Two-sided bounds on the three lowest P° levels of charges −2, −3, +6 with masses 4, 1, ∞

Particles 1, 2 and 3 have charges −2, −3, +6 and masses 4, 1, ∞, and move in continuous space. With ħ = 1,
H = p₁²/8 + p₂²/2 − 12/r₁ − 18/r₂ + 6/r₁₂,
where r₁ and r₂ are measured from particle 3.
The P° sector has L = 1 and odd parity. Its continuum starts at E∞ = −288, the 1s energy of the pair (1, 3). Enclose its lowest levels E₁ ≤ E₂ ≤ E₃, relative to the binding energies Bₖ = E∞ − Eₖ.

Bounds and the final ranges are rounded outwards (lower ends down, upper ends up). Gaps, shortfalls and percentages in the text come from the printed numbers, unless stated otherwise.

Dropping the repulsion. Removing the positive term 6/r₁₂ lowers every level and leaves the hydrogenic energies −288/n₁² − 162/n₂², of which those with both particles above 1s lie in the continuum. So E₁ ≥ −328.5000 (1s2p), E₂ ≥ −306.0000 (1s3p), E₃ ≥ −298.1250 (1s4p) and E₄ ≥ −294.4800 (1s5p). Particle 1's orbital is named first. The radial functions begin 1s ∝ exp(−48r₁), 2p ∝ r₂ exp(−9r₂), 3p ∝ r₂(1 − 3r₂) exp(−6r₂), 4p ∝ r₂(1 − 4.5r₂ + 4.05r₂²) exp(−4.5r₂) and 5p ∝ r₂(1 − 5.4r₂ + 7.776r₂² − 3.11r₂³) exp(−3.6r₂).

Bazley's projection. Part of the repulsion can be put back: summed over the lowest j of these states, Cauchy–Schwarz gives 1/r₁₂ ≥ Σ |m⟩(D⁻¹)ₘₙ⟨n| with Dₘₙ = ⟨m|r₁₂|n⟩. For 1s2p, 1s3p, 1s4p and 1s5p,
D ≈ [0.280, −0.0978, −0.0409, −0.0246; −0.0978, 0.695, −0.209, −0.0854; −0.0409, −0.209, 1.28, −0.354; −0.0246, −0.0854, −0.354, 2.03],
6D⁻¹ ≈ [23.0, 3.80, 1.55, 0.710; 3.80, 9.85, 1.95, 0.801; 1.55, 1.95, 5.34, 1.03; 0.710, 0.801, 1.03, 3.18],
whose diagonal keeps 85%, 82%, 79% and 74% of their mean repulsions 27.0, 12.0, 6.74 and 4.32. Adding such a matrix, unrounded, to the j energies and diagonalizing gives the bounds below, for some of the j tried. States left out keep their energies, and are named in brackets where they set a bound.
j | up to | E₁ ≥ | E₂ ≥ | E₃ ≥ | E₄ ≥
1 | 1s2p | −307.0507 | −306.0000 (1s3p) | −298.1250 (1s4p) | −294.4800 (1s5p)
2 | 1s3p | −306.9459 | −298.1250 (1s4p) | −295.9191 | −294.4800 (1s5p)
3 | 1s4p | −306.8776 | −296.3565 | −294.4800 (1s5p) | −292.5000 (1s6p)
4 | 1s5p | −306.8453 | −296.3476 | −292.6581 | −292.5000 (1s6p)
5 | 1s6p | −306.8274 | −296.3399 | −292.6581 | −291.3062 (1s7p)
6 | 1s7p | −306.8165 | −296.3348 | −292.6571 | −290.9628
14 | 1s15p | −306.7921 | −296.3224 | −292.6528 | −290.9620

Temple and Lehmann. Take the bound on E₄, rounded down, as ρ = −290.97. No level lies between E₃ and ρ, so (H − E₃)(H + 290.97) ≥ 0. Any ψ with ⟨H⟩ < −290.97 and variance σ² then gives E₃ ≥ ⟨H⟩ − σ²/(−290.97 − ⟨H⟩). Temple's bound uses the third Rayleigh–Ritz function, and Lehmann's the function that maximizes the right-hand side, among
ψ = [w₂P(Ω) + w₁P(Ω − 2)] exp(−48r₁ − 3.9r₂) + [w₂P(Ω − 2) + w₁P(Ω − 3)] exp(−48r₁ − 14r₂) + [w₂P(Ω − 1) + w₁P(Ω − 2)] exp(−55r₁ − 55r₂),
where wⱼ = xⱼ + iyⱼ, and each P(n) is any polynomial of degree n in r₁, r₂, r₁₂ (absent for n < 0). For φ = w₂ exp(−48r₁ − 3.9r₂), with θᵢ the angle at particle i,
Hφ/φ ≈ −295.605 − 10.2/r₂ + 6/r₁₂,
[H, r₁₂]φ/φ ≈ −2.25/r₁₂ + 12 cos θ₁ + 3.9 cos θ₂ + w₁/(w₂r₁₂),
so a factor 1 + 4.8r₁₂ cancels φ's pole at r₁₂ = 0. The table gives the Ritz upper bound, that function's variance, the two lower bounds, and the gap from Lehmann to Ritz.
Ω | terms | Ritz | σ² | Temple | Lehmann | gap/B₃ | seconds
1 | 5 | −10.1 | 28300 | – | – | – | 0.01
2 | 17 | −291.5748 | 90.97 | −442 | −296.3 | 1.0 | 0.04
3 | 43 | −292.4419 | 10.7 | −299.8 | −292.82 | 0.084 | 0.1
4 | 89 | −292.5013 | 0.922 | −293.11 | −292.513 | 0.0026 | 0.3
5 | 161 | −292.50448 | 0.0458 | −292.535 | −292.50518 | 1.6e-4 | 1
6 | 265 | −292.504588 | 0.00155 | −292.5056 | −292.504648 | 1.3e-5 | 4
Up to Ω = 1 the Ritz value exceeds −290.97, so no lower bound is given. Interval arithmetic certifies −292.504648 ≤ E₃ ≤ −292.504588, and the upper bound gives the scale B₃ ≈ 4.505.

A certificate of 10 terms:
ψ = (r₂ − 3.2r₂² + 2r₂³) w₂ exp(−48r₁ − 3.9r₂) + (0.28 + 2.6r₂ + 0.71r₁₂) w₂ exp(−48r₁ − 14r₂) + (0.13 + 140r₂r₁₂ + 55r₁r₁₂ − 51r₁₂²) w₂ exp(−55r₁ − 55r₂)
has ⟨H⟩ ≈ −292.435 and σ² ≈ 0.907. Subtracting 0.907/1.465 gives E₃ ≥ −293.06, which is 0.12 B₃ short of the upper bound. Refitting without each term in turn, with unrounded coefficients, multiplies the shortfall by 5.6, 6.3, 7.0, 3.6, 2.1, 1.7, 1.3, 1.2, 1.1, 1.1. With so few terms the bound is still weaker than Bazley's −292.6528.

What mattered for E₃. With the space at Ω = 4 restricted in one way at a time, the unrounded bounds lie this far from the unrounded Ritz value at Ω = 6, in units of B₃:
restriction | terms | Ritz above | Lehmann below
full space | 89 | 7.2e-4 | 0.0018
without exp(−48r₁ − 14r₂) | 75 | 0.0027 | 0.036
without exp(−55r₁ − 55r₂) | 59 | 9.6e-4 | 0.0052
no r₁₂ in P | 46 | 0.0010 | 0.10
even powers of r₁₂ in P | 59 | 7.8e-4 | 0.062
P linear in r₁₂ | 72 | 7.2e-4 | 0.0064
P quadratic in r₁₂ | 84 | 7.2e-4 | 0.0020
only the factor w₂ | 65 | 9.0e-4 | 0.030
exact cusps for each factor and exponential | 51 | 0.0032 | 0.052

Level 2. The lower bound on E₃, rounded down, now serves as ρ = −292.51, with
ψ = [w₂P(Ω) + w₁P(Ω − 2)] exp(−48r₁ − 3.1r₂) + [w₂P(Ω − 1) + w₁P(Ω − 2)] exp(−55r₁ − 55r₂). Its first term has Hφ/φ ≈ −292.805 − 11.8/r₂ + 6/r₁₂.
Ω | terms | Ritz | σ² | Temple | Lehmann | gap/B₂ | seconds
1 | 5 | −295.4 | 5.18 | −297.2 | −296.6 | 0.15 | 0.01
2 | 16 | −295.91 | 6.07 | −297.7 | −296.40 | 0.061 | 0.04
3 | 38 | −295.999 | 4.90 | −297.5 | −296.038 | 0.0049 | 0.08
4 | 75 | −296.008 | 2.88 | −296.84 | −296.023 | 0.0019 | 0.2
5 | 131 | −296.010 | 1.25 | −296.37 | −296.021 | 0.0014 | 0.7
6 | 210 | −296.0104 | 0.422 | −296.14 | −296.0183 | 9.9e-4 | 2
So −296.0183 ≤ E₂ ≤ −296.0104, and the upper bound gives the scale B₂ ≈ 8.010.

A certificate of 9 terms:
ψ = (r₂ + 0.075r₁₂ + 1.7r₂² − 0.045r₁₂² − 4.3r₂³ + 0.15r₁r₂² − 0.15r₁r₁₂²) w₂ exp(−48r₁ − 3.1r₂) + (0.15 + 220r₂²) w₂ exp(−55r₁ − 55r₂)
has ⟨H⟩ ≈ −293.5884 and σ² ≈ 2.642. Subtracting 2.642/1.0784 gives E₂ ≥ −296.039, which is 0.0036 B₂ short of the upper bound. Refitted without each term in turn, the shortfall grows by factors of 2.1, 1.1, 1.6, 1.1, 14, 1.0, 1.0, 1.0, 1.1.

Lehmann's bound on E₂ at Ω = 4, with other proved values of ρ, each rounded down, and its shortfall from the upper bound −296.0104:
level that ρ bounds, and how | ρ | E₂ ≥ | shortfall/B₂
E₃, Bazley, j = 2 | −295.9191 | −303.5 | 0.94
E₃, Bazley, j = 14 | −292.66 | −296.15 | 0.017
E₃, as above | −292.51 | −296.023 | 0.0016
Taking E∞ for ρ, as if no level lay between, would return −291.0, which exceeds the upper bound and is false.

Level 1. The lower bound on E₂, rounded down, now serves as ρ = −296.1, with
ψ = [w₂P(Ω) + w₁P(Ω − 2)] exp(−48r₁ − 10r₂) + [w₂P(Ω − 1) + w₁P(Ω − 2)] exp(−55r₁ − 55r₂). Its first term has Hφ/φ ≈ −338 + 2/r₂ + 6/r₁₂.
Ω | terms | Ritz | σ² | Temple | Lehmann | gap/B₁ | seconds
0 | 1 | −298.07 | 584 | −595 | −595 | 16 | 0.01
1 | 5 | −304.92 | 171 | −325 | −309.9 | 0.28 | 0.01
2 | 16 | −305.87 | 54.8 | −311.5 | −306.44 | 0.032 | 0.04
3 | 38 | −306.015 | 9.34 | −306.96 | −306.081 | 0.0037 | 0.1
4 | 75 | −306.0308 | 1.37 | −306.17 | −306.0371 | 3.5e-4 | 0.3
5 | 131 | −306.03233 | 0.129 | −306.046 | −306.03290 | 3.2e-5 | 0.8
6 | 210 | −306.032457 | 0.0119 | −306.0337 | −306.032516 | 3.3e-6 | 3
At Ω = 2, by the unrounded values, Lehmann gives up about 0.14 in ⟨H⟩ to cut σ² from 54.8 to 6.68. So −306.032516 ≤ E₁ ≤ −306.032457, and the upper bound gives the scale B₁ ≈ 18.03.

A certificate of 8 terms:
ψ = (1 + 6.7r₂ − 24r₁r₂ + 24r₁r₁₂ + 33r₂³) w₂ exp(−48r₁ − 10r₂) + (−0.068) w₁ exp(−48r₁ − 10r₂) + (0.25 + 280r₂r₁₂) w₂ exp(−55r₁ − 55r₂)
has ⟨H⟩ ≈ −305.975 and σ² ≈ 3.91. Subtracting 3.91/9.875 gives E₁ ≥ −306.38, which is 0.019 B₁ short of the upper bound. Refitted without each term in turn, the shortfall grows by factors of 14, 11, 2.2, 2.3, 6.8, 1.3, 1.4, 1.5.

Where the slack in E₁ is. By quadrature, each range of the larger distance holds these shares of the Ritz function's probability and variance:
max(r₁, r₂) | probability at Ω = 4 | σ² at Ω = 2 | σ² at Ω = 4
below 0.01 | < 0.1% | 4.6% | 10.4%
0.01 to 0.07 | 0.2% | 72.5% | 73.3%
0.07 to 0.4 | 52.5% | 18.5% | 12.6%
0.4 to 1 | 46.7% | 4.1% | 2.4%
above 1 | 0.6% | 0.3% | 1.3%

Bazley's slack. At j = 14, with an eigenvector of about 0.940 1s2p − 0.332 1s3p − 0.064 1s4p − 0.030 1s5p + …, the bound E₁ ≥ −306.7921 falls short of the best upper bound by 0.042 B₁. By the unrounded bounds, adding the single state 2s2p recovers 0.10% of the shortfall, 2p2s 1.4%, 2s3p 0.0030%, 2p3s 0.0044%, 2p3d 0.97% and 3s2p 0.011%. These gains needn't add, and these states together recover 2.5%.

What follows. Far out, particle 2 feels −12/r, so B = 72/ν² defines an effective quantum number ν. The last 3 columns show how far each lower bound falls short of the best upper one, divided by that level's scale.
k | Bₖ | ν | no repulsion | Bazley | Lehmann
1 | 18.032457 to 18.032516 | 1.9981 to 1.9982 | 1.2 | 0.042 | 3.3e-6
2 | 8.0104 to 8.0183 | 2.996 to 2.999 | 1.2 | 0.039 | 9.9e-4
3 | 4.504588 to 4.504648 | 3.9979 to 3.9980 | 1.2 | 0.033 | 1.3e-5